Is there a gap in a qutrit chain with the move 02 ↔ 10?

Each site of an infinite chain has the states |0⟩, |1⟩, |2⟩, and H = Σhᵢ, where hᵢ acts on 2 consecutive sites as P₁ + P₂, with orthogonal projectors on
P₁: 2|02⟩ − |10⟩
P₂: the span of |12⟩, |20⟩, |22⟩
Bound Δ, the infimum of the positive spectrum over all finite defects and domain walls between zero-energy states.

All bounds are rounded outwards (lower ones down, upper ones up). The percentage width comes from the printed bounds.

The moves conserve the count N(1) + N(2). Up to period 3, the repeating patterns on which no term acts are 0 and 1.

Upper bounds. H maps a finite defect in such patterns only to other shapes and positions of it, and any positive level among these is at least Δ. A search of hundreds of defects for low levels gave these examples:
- …000 2 111… and …000 10 111… form a closed class, which stays in place. On it 5H = [[4,−2], [−2,1]]. Here there is 1 zero mode, and the next level is 1.
- …000 1 000… and …000 2 000… form a closed class, which stays in place. On it 5H = [[1,−2], [−2,9]]. Here the lowest level is (5 − 2√5)/5 ≤ 0.1056.
- …000 22 111…, …000 102 111… and …000 110 111… form a closed class, which stays in place. On it 5H = [[9,−2,0], [−2,5,−2], [0,−2,1]]. Here the lowest level is (5 − 2√6)/5 ≤ 0.0202042.

On 3 sites, h₁+h₂ splits the strings on which it acts into connected classes:
002 010 (and 1 more with this spectrum): [[4,−2], [−2,1]]/5, eigenvalues 0, 1
012 (and 6 more with this spectrum): 1
020 100 (and 1 more with this spectrum): [[9,−2], [−2,1]]/5, characteristic polynomial 5x² − 10x + 1, eigenvalues (5 − 2√5)/5, (5 + 2√5)/5
022 102 110: [[9,−2,0], [−2,5,−2], [0,−2,1]]/5, characteristic polynomial (x − 1)(25x² − 50x + 1), eigenvalues (5 − 2√6)/5, 1, (5 + 2√6)/5
120 (and 3 more with this spectrum): 2

Lower bounds. Let εₘ be the least nonzero level of m consecutive terms with open ends. Terms more than 1 apart commute, so their products are ≥ 0, and ‖h‖ ≤ 1. Squaring the block and adding its translates, as Knabe did, then gives Δ ≥ (mεₘ − 1)/(m − 1), which no length below makes positive. More flexibly, a semidefinite program makes Σᵢⱼhᵢhⱼ/(m − |i − j|) − γΣhᵢ/m + Y⊗1 − 1⊗Y ≥ 0 on the block, where Y acts on the excited states of m − 1 terms, within each class of strings that they connect. Over all translates Y cancels and only distant products are missing, so H² ≥ γH and Δ ≥ γ.
m | largest matrix | εₘ ≥ | in the class of | unknowns in Y | γ | seconds
2 | 3 | 0.0202 | 022 | 4 | fails (≈ −0.79) | 0.02
3 | 4 | 0.0202 | 0022 | 25 | fails (≈ −0.17) | 0.05
4 | 6 | 0.0202 | 00022 | 105 | fails (≈ −0.010) | 0.1
5 | 9 | 0.0202 | 000022 | 392 | 0.0202040 | 2
6 | 12 | 0.0202 | 0000022 | – | not run | 0.6

What mattered at m = 5. Each version of that inequality is limited by a worst block state (uncertified), whose products at distance 0, 1, … add up to about the best γ, in units of its energy. With Y = 0 it has 12.5, 25.0, 25.0, 25.0, 12.5% of its energy on successive terms (averaged over degenerate states), whereas Y forces equal shares.
version | % of its energy in the leading parts of h | products by distance | γ
Y = 0 | P₁: 58, P₂: 42 | 1.000, −1.225, ≈0, ≈0, ≈0 | none
no products beyond distance 1 | P₂: 51, P₁: 49 | 1.000, −1.320 | none
full | P₁: 58, P₂: 42 | 1.0000, −0.9798, ≈0, ≈0, ≈0 | 0.0202040

So 0.0202040 ≤ Δ ≤ 0.0202042, a width of under 0.001% of the upper bound.